A lower bound worked in full for H₂SiPH₂⁻, (4e, 4o)

The model geometry is Cs, with these bond lengths in Å: Si–P 2.38; Si–H1, Si–H2 1.55; P–H3, P–H4 1.43. Angles: H1–Si–P 91°, H3–P–Si 97°. Dihedrals: H1–Si–P–H3 180°, H2–Si–P–H3 −88°. H is the Coulomb Hamiltonian of 4 electrons in the 4 natural orbitals of a ¹A′ CASSCF/def2-SVP solution, with 15 inner orbitals (12 a′, 3 a″) kept full.

Orbitals (Cs labels; main atomic weights):
1 (a′): σ(P–H); P 3p 48%, H3/H4 1s 47%
2 (a″): σ(P–H); H3/H4 1s 55%, P 3p 43%
3 (a″): σ*(P–H); P 3p 52%, H3/H4 1s 44%
4 (a′): σ*(P–H); H3/H4 1s 48%, P 3p 35%

With E_pq = Σ_σ a†_pσ a_qσ, and leaving out the constant energy of the nuclei and inner orbitals, H = Σ h_pq E_pq + ½ Σ (pq|rs)(E_pq E_rs − δ_qr E_ps). The integrals below, rounded to whole millihartrees (mEh), define this finite model, whose lower bounds say nothing about the continuum. Those not related to them by permutation symmetry are zero.
h₁₁ = −1554, h₂₂ = −1483, h₃₃ = −866, h₄₄ = −891, h₁₄ = 32, h₂₃ = 38
(11|11) = 450, (22|22) = 435, (33|33) = 435, (44|44) = 491, (11|22) = 425, (11|33) = 409, (11|44) = 456, (22|33) = 420, (22|44) = 438, (33|44) = 435
(12|12) = 121, (13|13) = 56, (14|14) = 84, (23|23) = 88, (24|24) = 72, (34|34) = 115
(11|14) = −3, (11|23) = −37, (12|13) = −62, (12|24) = 68, (12|34) = −108, (13|24) = −61, (13|34) = 68, (14|22) = 20, (14|23) = −68, (14|33) = 18, (14|44) = 8, (22|23) = −27, (23|33) = −16, (23|44) = −47, (24|34) = −76

Enclose its lowest singlet energy E by a trial state and a certificate short enough to check.

Energy bounds are rounded outwards (lower ones down, upper ones up), and floors on eigenvalues and the certificate's constant are rounded down. Gaps come from the printed energies.

The determinant Φ with occupations |2200⟩ has E₀ = 2h₁₁ + 2h₂₂ + (11|11) + (22|22) + 4(11|22) − 2(12|12) = −3731. These orthogonal functions have its spin:
E₃₂²Φ/2, with coupling to Φ (23|23) = 88, lies −2h₂₂ + 2h₃₃ − (22|22) + (33|33) − 4(11|22) + 4(11|33) + 2(12|12) − 2(13|13) = 1300 above it
E₄₁²Φ/2, with coupling to Φ (14|14) = 84, lies −2h₁₁ + 2h₄₄ − (11|11) + (44|44) − 4(11|22) + 4(22|44) + 2(12|12) − 2(24|24) = 1517 above it
E₃₁E₄₂Φ, with squared norm 4 and coupling to Φ 4(13|24) − 2(14|23) = −108
E₄₂²Φ/2, with coupling to Φ (24|24) = 72
E₃₁²Φ/2, with coupling to Φ (13|13) = 56
On Φ and these, H − E₀ has the lower triangle [0; 88, 1300; 84, 0, 1517; −108, 352, 352, 5776; 72, 115, 121, −28, 1438; 56, 121, 115, −28, 0, 1407]. The coefficients 1, −0.07, −0.06, 0.03, −0.04, −0.03 give E ≤ −3731 − 17.8843/1.0146 ≤ −3748.62. Full CI, which is numerically exact, gives E ≤ −3760.700, so the correlation energy E₀ − E is 29.700 mEh.

On 4 electrons, H is a sum over pairs of K = (h + h′)/3 + v, where h and h′ act on the pair's two electrons and v is their repulsion. A singlet has on average 3 singlet and 3 triplet pairs. Each costs at least K's lowest eigenvalue for its spin (the D condition). The normalized pair 11 has 2×(−1554)/3 + 450 = −586.0, and 12 has (−1554 − 1483)/3 + 425 ± 121. Here are K's blocks, as rounded lower triangles, each with a floor on its eigenvalues that was proved by exact elimination.
Singlet 11, 14, 22, 23, 33, 44: [−586.0; 10.8, −275.0; 121.0, 96.2, −553.7; −87.7, −169.0, −20.3, −275.0; 56.0, 96.2, 88.0, −4.7, −142.3; 84.0, 26.4, 72.0, −107.5, 115.0, −103.0] ≥ −713.6
Singlet 12, 13, 24, 34: [−466.3; −86.3, −341.7; 98.7, −176.0, −281.3; −129.0, 96.7, −110.3, −35.7] ≥ −525.0
Triplet 12, 13, 24, 34: [−708.3; 37.7, −453.7; 37.3, −40.0, −425.3; 7.0, 39.3, 41.7, −265.7] ≥ −720.2
Triplet 14, 23: [−443.0; −47.0, −451.0] ≥ −494.2
So E ≥ −3×713.6 − 3×720.2 = −4301.4, a gap of 1821% of the correlation energy.

Holes give the Q condition. The full shell has the Fock elements F₁₁ = −1554 + 450 + 2×425 − 121 + 2×409 − 56 + 2×456 − 84 = 1215, F₂₂ = −1483 + 435 + 2×425 − 121 + 2×420 − 88 + 2×438 − 72 = 1237, F₃₃ = −866 + 435 + 2×409 − 56 + 2×420 − 88 + 2×435 − 115 = 1838, F₄₄ = −891 + 491 + 2×456 − 84 + 2×438 − 72 + 2×435 − 115 = 1987, F₁₄ = −23 and F₂₃ = −35, and the energy tr(h + F) = 1483. Its 4 holes have −F for h and the same repulsion, and form 3 singlet and 3 triplet pairs.
Singlet 11, 14, 22, 23, 33, 44: [−360.0; 6.6, −527.3; 121.0, 96.2, −389.7; −87.7, −169.0, −21.7, −517.0; 56.0, 96.2, 88.0, −6.1, −790.3; 84.0, 22.2, 72.0, −107.5, 115.0, −833.7] ≥ −958.7
Singlet 12, 13, 24, 34: [−271.3; −87.3, −552.7; 95.7, −176.0, −564.7; −129.0, 93.7, −111.3, −725.0] ≥ −793.6
Triplet 12, 13, 24, 34: [−513.3; 36.7, −664.7; 40.3, −40.0, −708.7; 7.0, 42.3, 40.7, −955.0] ≥ −969.4
Triplet 14, 23: [−695.3; −47.0, −693.0] ≥ −741.2
So E ≥ 1483 − 3×958.7 − 3×969.4 = −4301.3, a gap of 1820%.

Subtracting squares first does better. Let γ_pq = ⟨E_pq⟩ and Γ_pq,rs = Σ_στ ⟨a†_pσ a†_qτ a_sτ a_rσ⟩ = Γ_qp,sr = Γ_rs,pq in a real state, so that ⟨H⟩ = Σ h_pq γ_pq + ½ Σ (pr|qs) Γ_pq,rs. ‖B‖² is ⟨B†B⟩ summed over any spin components, P†_pq = a†_p↑a†_q↓ + a†_q↑a†_p↓ (one term if p = q), and σ_pq = a†_p σ a_q with Pauli's matrices.
s₁ = ‖P†₁₂ − 0.69P†₁₃ + 0.6P†₂₄ − 0.1P†₃₄‖² = 3.6922 − 1.4761γ₁₁ − 1.36γ₂₂ − 0.4861γ₃₃ − 0.37γ₄₄ − 1.338γ₁₄ + 1.5γ₂₃ + Γ₁₂,₁₂ + Γ₁₂,₂₁ + 0.4761Γ₁₃,₁₃ + 0.4761Γ₁₃,₃₁ + 0.36Γ₂₄,₂₄ + 0.36Γ₂₄,₄₂ + 0.01Γ₃₄,₃₄ + 0.01Γ₃₄,₄₃ − 1.38Γ₁₂,₁₃ + 1.2Γ₁₂,₂₄ − 1.38Γ₁₂,₃₁ − 0.2Γ₁₂,₃₄ + 1.2Γ₁₂,₄₂ − 0.2Γ₁₂,₄₃ − 0.828Γ₁₃,₂₄ + 0.138Γ₁₃,₃₄ − 0.828Γ₁₃,₄₂ + 0.138Γ₁₃,₄₃ − 0.12Γ₂₄,₃₄ − 0.12Γ₂₄,₄₃
s₂ = ‖P†₂₂ + 0.95P†₁₁ + 0.13P†₄₄ + 0.11P†₃₃‖² = 1.9315 − 0.9025γ₁₁ − γ₂₂ − 0.0121γ₃₃ − 0.0169γ₄₄ + 0.45125Γ₁₁,₁₁ + 0.5Γ₂₂,₂₂ + 0.00605Γ₃₃,₃₃ + 0.00845Γ₄₄,₄₄ + 0.95Γ₁₁,₂₂ + 0.1045Γ₁₁,₃₃ + 0.1235Γ₁₁,₄₄ + 0.11Γ₂₂,₃₃ + 0.13Γ₂₂,₄₄ + 0.0143Γ₃₃,₄₄
s₃ = ‖P†₁₄ − 0.76P†₂₃ + 0.73P†₂₂ + 0.07P†₃₃‖² = 3.693 − γ₁₁ − 1.1105γ₂₂ − 0.5825γ₃₃ − γ₄₄ + 1.216γ₂₃ + Γ₁₄,₁₄ + Γ₁₄,₄₁ + 0.26645Γ₂₂,₂₂ + 0.5776Γ₂₃,₂₃ + 0.5776Γ₂₃,₃₂ + 0.00245Γ₃₃,₃₃ + 1.46Γ₁₄,₂₂ − 1.52Γ₁₄,₂₃ − 1.52Γ₁₄,₃₂ + 0.14Γ₁₄,₃₃ − 1.1096Γ₂₂,₂₃ + 0.0511Γ₂₂,₃₃ − 0.1064Γ₂₃,₃₃
s₄ = ‖P†₂₃ − 0.76P†₁₁ − 0.7P†₁₄ − 0.07P†₄₄‖² = 3.5625 − 1.0676γ₁₁ − γ₂₂ − γ₃₃ − 0.4949γ₄₄ − 1.162γ₁₄ + 0.2888Γ₁₁,₁₁ + 0.49Γ₁₄,₁₄ + 0.49Γ₁₄,₄₁ + Γ₂₃,₂₃ + Γ₂₃,₃₂ + 0.00245Γ₄₄,₄₄ + 1.064Γ₁₁,₁₄ − 1.52Γ₁₁,₂₃ + 0.0532Γ₁₁,₄₄ − 1.4Γ₁₄,₂₃ − 1.4Γ₁₄,₃₂ + 0.098Γ₁₄,₄₄ − 0.14Γ₂₃,₄₄
s₅ = ‖P†₁₃ + 0.86P†₁₂ − 0.3P†₂₄ − 0.07P†₃₄‖² = 3.669 − 1.7396γ₁₁ − 0.8296γ₂₂ − 1.0049γ₃₃ − 0.0949γ₄₄ + 0.656γ₁₄ − 1.762γ₂₃ + 0.7396Γ₁₂,₁₂ + 0.7396Γ₁₂,₂₁ + Γ₁₃,₁₃ + Γ₁₃,₃₁ + 0.09Γ₂₄,₂₄ + 0.09Γ₂₄,₄₂ + 0.0049Γ₃₄,₃₄ + 0.0049Γ₃₄,₄₃ + 1.72Γ₁₂,₁₃ − 0.516Γ₁₂,₂₄ + 1.72Γ₁₂,₃₁ − 0.1204Γ₁₂,₃₄ − 0.516Γ₁₂,₄₂ − 0.1204Γ₁₂,₄₃ − 0.6Γ₁₃,₂₄ − 0.14Γ₁₃,₃₄ − 0.6Γ₁₃,₄₂ − 0.14Γ₁₃,₄₃ + 0.042Γ₂₄,₃₄ + 0.042Γ₂₄,₄₃
s₆ = ‖σ₂₃ − 0.97σ₁₄ + 0.12σ₄₁ − 0.12σ₃₂‖² = 0.0432γ₁₁ + 0.0432γ₂₂ + 3γ₃₃ + 2.8227γ₄₄ − 1.9106Γ₁₄,₁₄ − 0.9553Γ₁₄,₄₁ − 2.0288Γ₂₃,₂₃ − 1.0144Γ₂₃,₃₂ + 0.6984Γ₁₁,₄₄ − 0.9456Γ₁₂,₃₄ − 0.4728Γ₁₂,₄₃ + 3.9376Γ₁₃,₂₄ + 1.9688Γ₁₃,₄₂ + 0.72Γ₂₂,₃₃
s₇ = ‖σ₂₄ − 0.92σ₁₃ − 0.1σ₄₂ + 0.08σ₃₁‖² = 0.0192γ₁₁ + 0.03γ₂₂ + 2.5392γ₃₃ + 3γ₄₄ − 1.7056Γ₁₃,₁₃ − 0.8528Γ₁₃,₃₁ − 2.02Γ₂₄,₂₄ − 1.01Γ₂₄,₄₂ + 0.4416Γ₁₁,₃₃ − 0.344Γ₁₂,₃₄ − 0.688Γ₁₂,₄₃ + 3.712Γ₁₄,₂₃ + 1.856Γ₁₄,₃₂ + 0.6Γ₂₂,₄₄
s₈ = ‖E₂₃ − 0.89E₁₄ + 0.14E₃₂ − 0.14E₄₁‖² = 0.0196γ₁₁ + 0.0196γ₂₂ + γ₃₃ + 0.7921γ₄₄ + 0.8117Γ₁₄,₄₁ + 1.0196Γ₂₃,₃₂ + 0.2492Γ₁₁,₄₄ − 0.5292Γ₁₂,₄₃ − 1.8192Γ₁₃,₄₂ + 0.28Γ₂₂,₃₃
s₉ = ‖E₂₄ − 0.93E₁₃ + 0.08E₄₂ − 0.06E₃₁‖² = 0.0036γ₁₁ + 0.0064γ₂₂ + 0.8649γ₃₃ + γ₄₄ + 0.8685Γ₁₃,₃₁ + 1.0064Γ₂₄,₄₂ + 0.1116Γ₁₁,₃₃ − 0.2688Γ₁₂,₃₄ − 1.8696Γ₁₄,₃₂ + 0.16Γ₂₂,₄₄
s₁₀ = ‖P†₁₄ + 0.7P†₂₃ + 0.01P†₄₄‖² = 2.9801 − γ₁₁ − 0.49γ₂₂ − 0.49γ₃₃ − 1.0001γ₄₄ − 0.02γ₁₄ + Γ₁₄,₁₄ + Γ₁₄,₄₁ + 0.49Γ₂₃,₂₃ + 0.49Γ₂₃,₃₂ + 0.00005Γ₄₄,₄₄ + 1.4Γ₁₄,₂₃ + 1.4Γ₁₄,₃₂ + 0.02Γ₁₄,₄₄ + 0.014Γ₂₃,₄₄

In ⟨H⟩ − 114.4s₁ − 125s₂ − 83s₃ − 72s₄ − 25s₅ − 44.5s₆ − 48.1s₇ − 62s₈ − 55s₉ − 10.2s₁₀, these coefficients change:
constant: −3.6922×114.4 − 1.9315×125 − 3.693×83 − 3.5625×72 − 3.669×25 − 2.9801×10.2 ≥ −1348.97
γ₁₁: −1554 + 1.4761×114.4 + 0.9025×125 + 83 + 1.0676×72 + 1.7396×25 − 0.0432×44.5 − 0.0192×48.1 − 0.0196×62 − 0.0036×55 + 10.2 ≈ −1063.02
γ₂₂: −1483 + 1.36×114.4 + 125 + 1.1105×83 + 72 + 0.8296×25 − 0.0432×44.5 − 0.03×48.1 − 0.0196×62 − 0.0064×55 + 0.49×10.2 ≈ −1017.44
γ₃₃: −866 + 0.4861×114.4 + 0.0121×125 + 0.5825×83 + 72 + 1.0049×25 − 3×44.5 − 2.5392×48.1 − 62 − 0.8649×55 + 0.49×10.2 ≈ −1023.61
γ₄₄: −891 + 0.37×114.4 + 0.0169×125 + 83 + 0.4949×72 + 0.0949×25 − 2.8227×44.5 − 3×48.1 − 0.7921×62 − 55 + 1.0001×10.2 ≈ −1089.37
γ₁₄: 64 + 1.338×114.4 + 1.162×72 − 0.656×25 + 0.02×10.2 ≈ 284.54
γ₂₃: 76 − 1.5×114.4 − 1.216×83 + 1.762×25 ≈ −152.48
Γ₁₁,₁₁: 225 − 0.45125×125 − 0.2888×72 ≈ 147.8
Γ₁₂,₁₂: 425 − 114.4 − 0.7396×25 = 292.11
Γ₁₂,₂₁: 121 − 114.4 − 0.7396×25 = −11.89
Γ₁₃,₁₃: 409 − 0.4761×114.4 − 25 + 1.7056×48.1 ≈ 411.57
Γ₁₃,₃₁: 56 − 0.4761×114.4 − 25 + 0.8528×48.1 − 0.8685×55 ≈ −30.21
Γ₁₄,₁₄: 456 − 83 − 0.49×72 + 1.9106×44.5 − 10.2 ≈ 412.54
Γ₁₄,₄₁: 84 − 83 − 0.49×72 + 0.9553×44.5 − 0.8117×62 − 10.2 ≈ −52.29
Γ₂₂,₂₂: 217.5 − 0.5×125 − 0.26645×83 ≈ 132.88
Γ₂₃,₂₃: 420 − 0.5776×83 − 72 + 2.0288×44.5 − 0.49×10.2 ≈ 385.34
Γ₂₃,₃₂: 88 − 0.5776×83 − 72 + 1.0144×44.5 − 1.0196×62 − 0.49×10.2 ≈ −55.01
Γ₂₄,₂₄: 438 − 0.36×114.4 − 0.09×25 + 2.02×48.1 ≈ 491.73
Γ₂₄,₄₂: 72 − 0.36×114.4 − 0.09×25 + 1.01×48.1 − 1.0064×55 ≈ 21.8
Γ₃₃,₃₃: 217.5 − 0.00605×125 − 0.00245×83 ≈ 216.54
Γ₃₄,₃₄: 435 − 0.01×114.4 − 0.0049×25 ≈ 433.73
Γ₃₄,₄₃: 115 − 0.01×114.4 − 0.0049×25 ≈ 113.73
Γ₄₄,₄₄: 245.5 − 0.00845×125 − 0.00245×72 − 0.00005×10.2 ≈ 244.27
Γ₁₁,₁₄: −6 − 1.064×72 ≈ −82.61
Γ₁₁,₂₂: 121 − 0.95×125 = 2.25
Γ₁₁,₂₃: −124 + 1.52×72 = −14.56
Γ₁₁,₃₃: 56 − 0.1045×125 − 0.4416×48.1 − 0.1116×55 ≈ 15.56
Γ₁₁,₄₄: 84 − 0.1235×125 − 0.0532×72 − 0.6984×44.5 − 0.2492×62 ≈ 18.2
Γ₁₂,₁₃: −74 + 1.38×114.4 − 1.72×25 ≈ 40.87
Γ₁₂,₂₄: 136 − 1.2×114.4 + 0.516×25 = 11.62
Γ₁₂,₃₁: −124 + 1.38×114.4 − 1.72×25 ≈ −9.13
Γ₁₂,₃₄: −122 + 0.2×114.4 + 0.1204×25 + 0.9456×44.5 + 0.344×48.1 + 0.2688×55 ≈ −22.7
Γ₁₂,₄₂: 40 − 1.2×114.4 + 0.516×25 = −84.38
Γ₁₂,₄₃: −136 + 0.2×114.4 + 0.1204×25 + 0.4728×44.5 + 0.688×48.1 + 0.5292×62 ≈ −23.17
Γ₁₃,₂₄: −216 + 0.828×114.4 + 0.6×25 − 3.9376×44.5 = −281.5
Γ₁₃,₃₄: 136 − 0.138×114.4 + 0.14×25 ≈ 123.71
Γ₁₃,₄₂: −136 + 0.828×114.4 + 0.6×25 − 1.9688×44.5 + 1.8192×62 ≈ −1.1
Γ₁₃,₄₃: 36 − 0.138×114.4 + 0.14×25 ≈ 23.71
Γ₁₄,₂₂: 136 − 1.46×83 = 14.82
Γ₁₄,₂₃: −216 + 1.52×83 + 1.4×72 − 3.712×48.1 − 1.4×10.2 ≈ −181.87
Γ₁₄,₃₂: −122 + 1.52×83 + 1.4×72 − 1.856×48.1 + 1.8696×55 − 1.4×10.2 ≈ 104.23
Γ₁₄,₃₃: 136 − 0.14×83 = 124.38
Γ₁₄,₄₄: 16 − 0.098×72 − 0.02×10.2 = 8.74
Γ₂₂,₂₃: −54 + 1.1096×83 ≈ 38.1
Γ₂₂,₃₃: 88 − 0.11×125 − 0.0511×83 − 0.72×44.5 − 0.28×62 ≈ 20.61
Γ₂₂,₄₄: 72 − 0.13×125 − 0.6×48.1 − 0.16×55 = 18.09
Γ₂₃,₃₃: −32 + 0.1064×83 ≈ −23.17
Γ₂₃,₄₄: −152 + 0.14×72 − 0.014×10.2 ≈ −142.06
Γ₂₄,₃₄: −94 + 0.12×114.4 − 0.042×25 ≈ −81.32
Γ₂₄,₄₃: −152 + 0.12×114.4 − 0.042×25 ≈ −139.32
Γ₃₃,₄₄: 115 − 0.0143×125 ≈ 113.21
Sharing each, unrounded, among its equal moments gives new integrals, and a new K.
Singlet 11, 14, 22, 23, 33, 44: [−413.08; 8.65, −357.22; 2.25, 10.48, −412.52; −10.30, −38.82, −9.00, −350.02; 15.56, 87.95, 20.61, −52.32, −249.33; 18.20, 73.25, 18.09, −100.45, 113.21, −237.72] ≥ −415.37
Singlet 12, 13, 24, 34: [−413.27; −9.54, −314.19; 11.04, −141.30, −188.75; −22.93, 121.14, −135.74, −156.86] ≥ −415.40
Triplet 12, 13, 24, 34: [−389.49; −0.41, −253.76; 0.58, −140.20, −232.34; 0.23, 2.58, 3.59, −384.33] ≥ −389.51
Triplet 14, 23: [−252.63; −143.05, −240.00] ≥ −389.51
So E ≥ −1348.97 − 3×415.40 − 3×389.51 = −3763.70, a gap of 10%, and with the short trial state −3763.70 ≤ E ≤ −3748.62.

What each square buys, with the weights optimized afresh each time:
square | E ≥ with those up to it | E ≥ with all but it
s₁ | −4030 | −4004
s₂ | −3854.4 | −3995
s₃ | −3828.7 | −3814.3
s₄ | −3813.3 | −3798.7
s₅ | −3788.9 | −3792.6
s₆ | −3782.2 | −3779.9
s₇ | −3771.4 | −3776.3
s₈ | −3764.8 | −3771.3
s₉ | −3764.0 | −3764.8
s₁₀ | −3763.3 | −3764.0

A semidefinite program over all squares of aa, a†a† and a†a (DQG) certifies −3761.445 (a gap of 2.5%, in 0.02 s). Adding T1 and T2′, the sums of two squares of cubic operators whose three-electron terms cancel, gives −3760.701 (exact but for rounding).